Staging in an intercalation compound, with V₃, V₄, V₅, V₆, W and μ

Each gallery of an infinite layered host is empty or full, n = 0 or 1, and full galleries must be at least 3 apart. The energy is the sum over i of w = V₃nᵢ₋₃nᵢ + V₄nᵢ₋₄nᵢ + V₅nᵢ₋₅nᵢ + V₆nᵢ₋₆nᵢ + Wnᵢ₋₆nᵢ₋₃nᵢ − μnᵢ. Bound the least energy per gallery, E₀, over all sequences, for (V₃, V₄, V₅, V₆, W, μ) = (2, 2, −1, −1, 2, 3), (6, 6, −2, −4, 2, 13) and (2, 1, 1, −2, 2, 2).

A sequence is a walk v → v′ on 13 states, the last six symbols, and w(x) is the cost of appending x, with × if that is forbidden. For any function u, u(v′) − u(v) telescopes, so E₀ ≥ min [w + u(v′) − u(v)] over all steps. Any cycle's mean cost is an upper bound, and the best u reaches the minimum mean cycle.

For (2, 2, −1, −1, 2, 3), no step is cheaper than appending 1 to 010000, so E₀ ≥ −1 − 3 = −4. Howard's policy iteration chooses one step p from each state, at first the cheapest. It keeps the best cycle, reroutes the states that miss it, and solves u(v) = w − (cycle mean) + u(v′) along p. The next round takes the steps of least w + u(v′). The table gives each round's p, after rerouting, and its u.

v | w(0) | w(1) | p₁ | u₁ | p₂ | u₂ | p₃ | u₃
000000 | 0 | −3 | 1 | −15/7 | 1 | −7/4 | 1 | −7/5
000001 | 0 | × | 0 | 4/7 | 0 | 5/8 | 0 | 4/5
000010 | 0 | × | 0 | 2/7 | 0 | 0 | 0 | 0
000100 | 0 | −1 | 1 | 0 | 1 | −5/8 | 0 | −4/5
001000 | 0 | −1 | 1 | −1/7 | 0 | −17/8 | 0 | −8/5
001001 | 0 | × | 0 | 5/7 | 0 | −1/4 | 0 | 4/5
010000 | 0 | −4 | 1 | −22/7 | 1 | −11/4 | 1 | −12/5
010001 | 0 | × | 0 | 4/7 | 0 | 5/8 | 0 | 4/5
010010 | 0 | × | 0 | 3/7 | 0 | −7/8 | 0 | 0
100000 | 0 | −4 | 1 | −22/7 | 1 | −11/4 | 1 | −12/5
100001 | 0 | × | 0 | 4/7 | 0 | 5/8 | 0 | 4/5
100010 | 0 | × | 0 | 2/7 | 0 | 0 | 0 | 0
100100 | 0 | 0 | 0 | 1/7 | 0 | −3/2 | 0 | −4/5

Gaps are relative to the full range of the energy per gallery, from the minimum to the maximum mean cycle, 4/5.
Round 1: repeating (1000100) gives E₀ ≤ −2/7. The worst step, 001000 → 010000, gives E₀ ≥ −22/7 + 1/7 = −3, a gap of 339%.
Round 2: repeating (01000010) gives E₀ ≤ −5/8. The worst step, 000100 → 001000, gives E₀ ≥ −17/8 + 5/8 = −3/2, a gap of 109%.
Round 3: repeating (00010) gives E₀ ≤ −4/5. Take u = u₃. Then no excess Δ = w + u(v′) − u(v) + 4/5 is negative:

v | u | Δ(0) | Δ(1)
000000 | −7/5 | 4/5 | 0
000001 | 4/5 | 0 | ×
000010 | 0 | 0 | ×
000100 | −4/5 | 0 | 7/5
001000 | −8/5 | 0 | 11/5
001001 | 4/5 | 0 | ×
010000 | −12/5 | 4/5 | 0
010001 | 4/5 | 0 | ×
010010 | 0 | 0 | ×
100000 | −12/5 | 9/5 | 0
100001 | 4/5 | 0 | ×
100010 | 0 | 0 | ×
100100 | −4/5 | 0 | 12/5

Δ vanishes along 100001 → 000010 → 000100 → 001000 → 010000 → 100001, which repeats (00001), which is stage 5, so E₀ = (V₅ − μ)/5 = −4/5. No other cycle ties. A cheapest fault, …(00001) 00000100001 (00001)…, pays 4/5 on 010000 → 100000. Now vary μ alone. As E₀ is concave, certificates at the crossings and limits (not shown) prove the whole table.

a ground state | E₀ | range
(0) | 0 | μ ≤ −1
(00001) | (−1 − μ)/5 | −1 ≤ μ ≤ 13/2
(00001001) | (1 − 2μ)/8 | 13/2 ≤ μ ≤ 21/2
(001) | (3 − μ)/3 | μ ≥ 21/2

For (6, 6, −2, −4, 2, 13), no step is cheaper than appending 1 to 100000, so E₀ ≥ −4 − 13 = −17.

v | w(0) | w(1) | p₁ | u₁ | p₂ | u₂
000000 | 0 | −13 | 1 | −8 | 1 | −8
000001 | 0 | × | 0 | 2 | 0 | 2
000010 | 0 | × | 0 | −1 | 0 | −1
000100 | 0 | −7 | 1 | −4 | 1 | −4
001000 | 0 | −7 | 1 | −2 | 0 | −7
001001 | 0 | × | 0 | 0 | 0 | 0
010000 | 0 | −15 | 1 | −10 | 1 | −10
010001 | 0 | × | 0 | 2 | 0 | 2
010010 | 0 | × | 0 | −3 | 0 | −3
100000 | 0 | −17 | 1 | −12 | 1 | −12
100001 | 0 | × | 0 | 2 | 0 | 2
100010 | 0 | × | 0 | −1 | 0 | −1
100100 | 0 | −9 | 1 | −6 | 1 | −6

Gaps are relative to the full range, 3.
Round 1: repeating (001) gives E₀ ≤ −3. The worst step, 001000 → 010000, gives E₀ ≥ −10 + 2 = −8, a gap of 167%.
Round 2: repeating (001) gives E₀ ≤ −3. Take u = u₂. Then no excess Δ = w + u(v′) − u(v) + 3 is negative:

v | u | Δ(0) | Δ(1)
000000 | −8 | 3 | 0
000001 | 2 | 0 | ×
000010 | −1 | 0 | ×
000100 | −4 | 0 | 0
001000 | −7 | 0 | 5
001001 | 0 | 0 | ×
010000 | −10 | 1 | 0
010001 | 2 | 0 | ×
010010 | −3 | 0 | ×
100000 | −12 | 7 | 0
100001 | 2 | 0 | ×
100010 | −1 | 0 | ×
100100 | −6 | 2 | 0

Δ vanishes along 001001 → 010010 → 100100 → 001001, which repeats (001), which is stage 3, so E₀ = (V₃ + V₆ + W − μ)/3 = −3. The only other such cycle, (00001), shares no state with it, so there is no residual entropy. Now vary μ alone.

a ground state | E₀ | range
(0) | 0 | μ ≤ −4
(000001) | (−4 − μ)/6 | −4 ≤ μ ≤ 8
(00001) | (−2 − μ)/5 | 8 ≤ μ ≤ 13
(001) | (4 − μ)/3 | μ ≥ 13

For (2, 1, 1, −2, 2, 2), no step is cheaper than appending 1 to 100000, so E₀ ≥ −2 − 2 = −4.

v | w(0) | w(1) | p₁ | u₁ | p₂ | u₂ | p₃ | u₃
000000 | 0 | −2 | 1 | −5/4 | 1 | −5/4 | 1 | −4/3
000001 | 0 | × | 0 | 1/2 | 0 | 1/2 | 0 | 0
000010 | 0 | × | 0 | 1/4 | 0 | 1/4 | 0 | −2/3
000100 | 0 | 0 | 0 | 0 | 0 | 0 | 0 | −4/3
001000 | 0 | −1 | 1 | −1/4 | 1 | −1/4 | 0 | −2
001001 | 0 | × | 0 | 1/2 | 0 | 1/2 | 0 | 0
010000 | 0 | −1 | 1 | −1/4 | 0 | −3 | 0 | −8/3
010001 | 0 | × | 0 | 1/2 | 0 | 1/2 | 0 | 0
010010 | 0 | × | 0 | 1/4 | 0 | 1/4 | 0 | −2/3
100000 | 0 | −4 | 1 | −13/4 | 1 | −13/4 | 1 | −10/3
100001 | 0 | × | 0 | 1/2 | 0 | 1/2 | 0 | 0
100010 | 0 | × | 0 | 1/4 | 0 | 1/4 | 0 | −2/3
100100 | 0 | 0 | 0 | 0 | 0 | 0 | 0 | −4/3

Gaps are relative to the full range, 2/3.
Round 1: repeating (0100) gives E₀ ≤ −1/4. The worst step, 010000 → 100000, gives E₀ ≥ −13/4 + 1/4 = −3, a gap of 413%.
Round 2: repeating (0100) gives E₀ ≤ −1/4. The worst step, 001000 → 010000, gives E₀ ≥ −3 + 1/4 = −11/4, a gap of 375%.
Round 3: repeating (000001) gives E₀ ≤ −2/3. Take u = u₃. Then no excess Δ = w + u(v′) − u(v) + 2/3 is negative:

v | u | Δ(0) | Δ(1)
000000 | −4/3 | 2/3 | 0
000001 | 0 | 0 | ×
000010 | −2/3 | 0 | ×
000100 | −4/3 | 0 | 2
001000 | −2 | 0 | 5/3
001001 | 0 | 0 | ×
010000 | −8/3 | 0 | 7/3
010001 | 0 | 0 | ×
010010 | −2/3 | 0 | ×
100000 | −10/3 | 8/3 | 0
100001 | 0 | 0 | ×
100010 | −2/3 | 0 | ×
100100 | −4/3 | 0 | 2

Δ vanishes along 000001 → 000010 → 000100 → 001000 → 010000 → 100000 → 000001, which repeats (000001), which is stage 6, so E₀ = (V₆ − μ)/6 = −2/3. No other cycle ties. A cheapest fault, …(000001) 0001000001 (000001)…, pays 5/3 on 001000 → 010001. Now vary μ alone.

a ground state | E₀ | range
(0) | 0 | μ ≤ −2
(000001) | (−2 − μ)/6 | −2 ≤ μ ≤ 6
(001) | (2 − μ)/3 | μ ≥ 6